Sums of squares for a spin-½ chain with XYY, YYX, XX and Z terms

Each site n ∈ ℤ has a spin ½, with Pauli matrices Xₙ, Yₙ, Zₙ, and

H = Σₙ [−XₙYₙ₊₁Yₙ₊₂ − YₙYₙ₊₁Xₙ₊₂ − 0.75 XₙXₙ₊₁ + 2 Zₙ].

Bound the ground-state energy per site, e, by writing H as a constant plus squares.

Bounds are rounded outwards (lower ones down, upper ones up). Gaps come from the printed numbers.

Term by term, e ≥ −4.75. Anticommuting terms do better, with a term shared among its translates where that helps: (−0.5X₁Y₂Y₃ − 0.5X₃Y₄Y₅ − 0.75X₃X₄ + 2Z₃)² = 5.0625 and (−(1/3)Y₁Y₂X₃ − (1/3)Y₂Y₃X₄ − (1/3)Y₃Y₄X₅)² = 1/3, so e ≥ −2.25 − √(1/3) ≥ −2.828.

A square A†A has a nonnegative mean, and a Pauli string's lies in [−1, 1]. Write ≃ for equality once summed over translates.
A = 8 + 6Z₃ − 3X₃X₄ − 3X₁Y₂Y₃ − 3X₃Y₄Y₅ has A†A = 127 + 96Z₃ − 48X₃X₄ − 48X₁Y₂Y₃ − 48X₃Y₄Y₅ ≃ 127 + 96Z₁ − 48X₁X₂ − 96X₁Y₂Y₃.
B = 11 + 10Z₃ + 2iX₁Y₂ − 3iX₂Y₃ − 4Y₁Y₂X₃ − 3Y₂Y₃X₄ − 4Y₃Y₄X₅ has B†B = 275 + 220Z₃ − 60X₂X₃ − 16Z₁X₃ + 18Z₂X₄ − 88Y₁Y₂X₃ − 66Y₂Y₃X₄ − 88Y₃Y₄X₅ ≃ 275 + 220Z₁ − 60X₁X₂ + 2Z₁X₃ − 242Y₁Y₂X₃.
The summand of H is then ≃ 0.0104 A†A + 0.00413 B†B − 2.45655 + 0.093 Z₁ − 0.003 X₁X₂ − 0.00826 Z₁X₃ − 0.0016 X₁Y₂Y₃ − 0.00054 Y₁Y₂X₃, so e ≥ −2.56295, after subtracting the sizes of the leftover strings.

Matrix-product states of bond dimension χ give e ≤ −2.295 (χ = 2), −2.3826 (χ = 4) and −2.3830 (χ = 8 to 32). From its unrounded means, the best has ⟨A†A⟩ = 9.7 and ⟨B†B⟩ = 12.45. With their weights these contribute 0.101 + 0.051 = 0.152 to its excess of about 0.180 over −2.56295, and the leftover strings the rest. The best product state found has −2.0000, which puts the correlation energy at about 0.3830. Gaps to −2.3830 below are fractions of that.

A semidefinite program finds the best squares built from all strings, of limited length, in a window of sites, with leftover terms of H bounded by their size:

most factors | most sites spanned | window | strings | e ≥ | gap | time
1 | 1 | 4 | 13 | −4.076 | 442% | 0.02 s
1 | 1 | 12 | 37 | −4.073 | 441% | 0.04 s
2 | 2 | 4 | 40 | −2.480 | 25% | 0.04 s
2 | 2 | 10 | 112 | −2.425 | 11% | 0.4 s
2 | 3 | 6 | 100 | −2.400 | 4.4% | 0.3 s
3 | 3 | 4 | 112 | −2.458 | 20% | 0.2 s
3 | 3 | 6 | 208 | −2.394 | 2.9% | 3 s
2 | 3 | 10 | 184 | −2.3920 | 2.3% | 4 s

So −2.3920 ≤ e ≤ −2.3830. The lower bound comes from the row (2, 3, 10), by a separate certificate that is not printed. The row (2, 3, 6) falls from −2.400 to −2.407 when the squares may not use Yₙ anywhere, −2.405 without Xₙ, −2.403 without YₙYₙ₊₁, −2.403 without YₙXₙ₊₁, −2.403 without XₙYₙ₊₁, −2.403 without XₙXₙ₊₁, −2.401 without YₙZₙ₊₁ and −2.401 without ZₙYₙ₊₁. Other strings, which it uses no more than these, were not tested.

uncertified mean | best row's optimum | trial state
XₙYₙ₊₁Yₙ₊₂ | 0.297 | 0.279
YₙYₙ₊₁Xₙ₊₂ | 0.297 | 0.279
XₙXₙ₊₁ | 0.242 | 0.241
Zₙ | −0.809 | −0.822
ZₙXₙ₊₂ | 0.157 | 0.157